A nonomino in the magnetic field B = 2.5

· · · ■ ·
■ ■ ■ ■ ■
■ ■ ■ · ·

These unit squares have the origin at the picture's lower left corner. Bound the lowest eigenvalue λ₁ of the continuum (−i∇ − A)², with curl A = B and hard walls.

Bounds, including that on |A|, are rounded outwards (lower ones down, upper ones up). Percentages come from the printed bounds.

The flux is 2.5×9/2π = 3.58 quanta. Take A = B(0.1x − 0.7y + 0.7, 0.3x − 0.1y − 0.6).

hull corner | A/B | squared
(0, 2) | (−0.7, −0.8) | 1.13
(0, 0) | (0.7, −0.6) | 0.85
(3, 0) | (1, 0.3) | 1.09
(5, 1) | (0.5, 0.8) | 0.89
(5, 2) | (−0.2, 0.7) | 0.53
(4, 3) | (−1, 0.3) | 1.09
(3, 3) | (−1.1, 0) | 1.21

So |A| ≤ 1.1B, and by the triangle inequality no √λₙ moves faster than 1.1 per unit of B. If the bound so carried for level n exceeds Ritz value n − 1, Lehmann–Goerisch restores tight lower bounds below n. Each step thus spends at least one level. At B = 0, where Lehmann–Goerisch starts the chain from Liu's bound on a higher level, 3.4921 ≤ λ₁ ≤ 3.4923. Each row carries one bound to the next field, checks it against the Ritz value below it, and encloses λ₁ there.

at the old B | new B | carried bound | Ritz | λ₁
λ₂₇ ≥ 48.61 | 0.02 | (√48.61 − 0.022)² ≥ 48.30 | λ₂₆ ≤ 46.78 | 3.492 to 3.493
λ₂₆ ≥ 46.15 | 0.04 | (√46.15 − 0.022)² ≥ 45.85 | λ₂₅ ≤ 45.32 | 3.492 to 3.493
λ₂₃ ≥ 42.79 | 0.1 | (√42.79 − 0.066)² ≥ 41.93 | λ₂₂ ≤ 40.71 | 3.493 to 3.494
λ₂₀ ≥ 39.47 | 0.12 | (√39.47 − 0.022)² ≥ 39.19 | λ₁₉ ≤ 38.19 | 3.493 to 3.494
λ₁₉ ≥ 37.87 | 0.24 | (√37.87 − 0.132)² ≥ 36.26 | λ₁₈ ≤ 35.64 | 3.497 to 3.498
λ₁₈ ≥ 35.36 | 0.48 | (√35.36 − 0.264)² ≥ 32.28 | λ₁₇ ≤ 31.89 | 3.512 to 3.513
λ₁₇ ≥ 31.63 | 0.5 | (√31.63 − 0.022)² ≥ 31.38 | λ₁₆ ≤ 30.71 | 3.514 to 3.515
λ₁₆ ≥ 30.50 | 0.58 | (√30.50 − 0.088)² ≥ 29.53 | λ₁₅ ≤ 29.04 | 3.522 to 3.523
λ₁₅ ≥ 28.88 | 0.68 | (√28.88 − 0.11)² ≥ 27.70 | λ₁₄ ≤ 27.41 | 3.533 to 3.534
λ₁₄ ≥ 27.17 | 0.7 | (√27.17 − 0.022)² ≥ 26.94 | λ₁₃ ≤ 26.56 | 3.536 to 3.537
λ₁₃ ≥ 26.37 | 0.9 | (√26.37 − 0.22)² ≥ 24.15 | λ₁₂ ≤ 23.88 | 3.565 to 3.566
λ₁₁ ≥ 23.36 | 1.12 | (√23.36 − 0.242)² ≥ 21.07 | λ₁₀ ≤ 20.88 | 3.604 to 3.605
λ₁₀ ≥ 20.81 | 1.34 | (√20.81 − 0.242)² ≥ 18.66 | λ₉ ≤ 18.47 | 3.653 to 3.654
λ₉ ≥ 18.43 | 1.56 | (√18.43 − 0.242)² ≥ 16.41 | λ₈ ≤ 16.29 | 3.709 to 3.710
λ₈ ≥ 16.20 | 1.64 | (√16.20 − 0.088)² ≥ 15.49 | λ₇ ≤ 15.26 | 3.732 to 3.733
λ₇ ≥ 15.23 | 1.74 | (√15.23 − 0.11)² ≥ 14.38 | λ₆ ≤ 14.20 | 3.762 to 3.763
λ₆ ≥ 14.11 | 1.98 | (√14.11 − 0.264)² ≥ 12.19 | λ₅ ≤ 12.05 | 3.840 to 3.841
λ₅ ≥ 12.03 | 2.18 | (√12.03 − 0.22)² ≥ 10.55 | λ₄ ≤ 10.48 | 3.913 to 3.914
λ₄ ≥ 10.38 | 2.44 | (√10.38 − 0.286)² ≥ 8.618 | λ₃ ≤ 8.327 | 4.017 to 4.018
λ₃ ≥ 8.277 | 2.5 | (√8.277 − 0.066)² ≥ 7.901 | λ₂ ≤ 6.296 | 4.04276 to 4.04293

After 20 steps with 1281 quintic functions (7.5 s), 4.04276 ≤ λ₁ ≤ 4.04293, a width of 0.031% of the magnetic shift, which is about 4.04293 − 3.4921 = 0.55083. Also 6.293 ≤ λ₂ ≤ 6.296. The Landau bound λ₁ ≥ B reaches 62% of λ₁, and the diamagnetic bound, which is the field-free 3.4921, reaches 86%. Uncertified, the field-free state has the position covariance C ≈ [0.328, 0.012; 0.012, 0.132], so its shift B² det C/tr C ≈ 0.586 in the best linear gauge is 1.06 times the true one.